Exact dimer ground states of a spin-(2, 2, 1, 1) chain with two dimers per cell

Each cell n ∈ ℤ has spins aₙ, bₙ, cₙ and dₙ of lengths 2, 2, 1 and 1 (ħ = 1), in that order. With Tₙ = aₙ + bₙ and Uₙ = cₙ + dₙ,

H = D + λV, D = Σₙ [0.5 Tₙ² + 0.5 Uₙ²], V = Σₙ [dₙ·Tₙ₊₁ + dₙ·Tₙ + aₙ·Uₙ].

Singlets on these dimers have energy 0. Bracket the range −λ₋ ≤ λ ≤ λ₊ in which no state is lower.

Bounds are rounded outwards (lower ones down, upper ones up), but values after ≈ are rounded to the nearest. Percentages come from the printed bounds.

If C is a spin, or a sum of spins, outside a dimer of total spin T, and has length at most ℓ, then −r T²/2 ≤ C·T ≤ ℓ T²/2, with r = 1 for ℓ = ½ and ℓ + 1 otherwise, the triplet being the worst case. H ≥ 0 as long as each dimer's term in D pays for its terms in λV.

For λ > 0, the terms of V, grouped by dimer, obey (dₙ₋₁ + dₙ)·Tₙ ≥ −3 Tₙ²/2 and aₙ·Uₙ ≥ −3 Uₙ²/2, so λ₊ ≥ 1/3. H is also the sum of the translates of

0.5 T₂² + 0.5 U₂² + λ[d₁·T₂ + d₂·T₂ + a₂·U₂],

which on d₁…d₂ first turns negative at |λ| = 0.3600 for total spin 0, 0.4007 for 1, 0.5160 for 2 and 0.7128 for 3 (and no sooner for any other), so λ₊ ≥ 0.36.

Any state with ⟨λV⟩ < 0 wins once |λ| > ⟨D⟩/|⟨V⟩|. Trial states that gained little or nothing are left out. As a product state that repeats every two cells, couple b₁ + d₁ (spin 3) with a₁ to total spin 1, pointing up, so that ⟨a₁·b₁⟩ = −16/3, ⟨a₁·d₁⟩ = −8/3, ⟨bᶻ₁⟩ = 4/3, ⟨dᶻ₁⟩ = 2/3 and ⟨aᶻ₁⟩ = −1; likewise b₂ + d₂ with a₂, pointing down; point c₁ up and c₂ down. Per cell this has ⟨D⟩ = 10/3 and ⟨V⟩ = −41/9, so λ₊ ≤ 30/41 ≈ 0.7317. The best state of a finite run, with singlets elsewhere, gives λ₊ ≤ 0.4912 on a₁…d₁ (total spin 1) and 0.4541 on c₁…d₂ (1). Matrix-product states of bond dimension χ give λ₊ ≤ 1.0755/2.4276 ≤ 0.4431 (χ = 8), 1.0642/2.4599 ≤ 0.4327 (χ = 16) and 1.0766/2.4939 ≤ 0.4317 (χ = 32). Sharing each term among its copies in a cluster, equally or optimally, gives these lower bounds on λ₊:

best cluster tried of each length | equal shares | optimized | short of 0.4317 by | time
d₁…d₂ | 0.360 | 0.360 | 17% | 0.06 s
a₁…b₂ | 0.3709 | 0.403 | 6.6% | 0.7 s
b₁…d₂ | 0.315 | 0.379 | 12% | 3 s

So 0.403 ≤ λ₊ ≤ 0.4317. The lower bound comes from the row a₁…b₂, and the upper from the state with χ = 32, by separate certificates that are not printed.

For λ < 0, the terms of −V, grouped by dimer, obey −(dₙ₋₁ + dₙ)·Tₙ ≥ −2 Tₙ²/2 and −aₙ·Uₙ ≥ −2 Uₙ²/2, so λ₋ ≥ 1/2. H is also the sum of the translates of

0.5 T₂² + 0.5 U₂² + λ[d₁·T₂ + d₂·T₂ + a₂·U₂],

which on d₁…d₂ first turns negative at |λ| = 0.7358 for total spin 1, 0.5357 for 2, 0.6311 for 3 and 0.7379 for 4 (and no sooner for any other), so λ₋ ≥ 0.535.

As a product state that repeats every cell, couple a₁ + c₁ (spin 3) with b₁ to total spin 1, pointing up, so that ⟨a₁·b₁⟩ = −16/3, ⟨b₁·c₁⟩ = −8/3, ⟨aᶻ₁⟩ = 4/3, ⟨cᶻ₁⟩ = 2/3 and ⟨bᶻ₁⟩ = −1; point d₁ up. Per cell this has ⟨D⟩ = 10/3 and ⟨V⟩ = 4, so λ₋ ≤ 5/6 ≈ 0.8333. Finite runs give λ₋ ≤ 0.6867 on a₁…d₁ (total spin 1) and 0.6197 on c₁…d₂ (1). Matrix-product states give λ₋ ≤ 1.4437/2.5263 ≤ 0.5715 (χ = 8) and 1.3853/2.4494 ≤ 0.5656 (χ = 16). Clusters give these lower bounds on λ₋:

best cluster tried of each length | equal shares | optimized | short of 0.5656 by | time
d₁…d₂ | 0.535 | 0.535 | 5.4% | 0.03 s
a₁…b₂ | 0.531 | 0.550 | 2.8% | 0.4 s
b₁…d₂ | 0.4179 | 0.535 | 5.4% | 2 s

So 0.55 ≤ λ₋ ≤ 0.5656. The lower bound comes from the row a₁…b₂, and the upper from the state with χ = 16, by separate certificates that are not printed.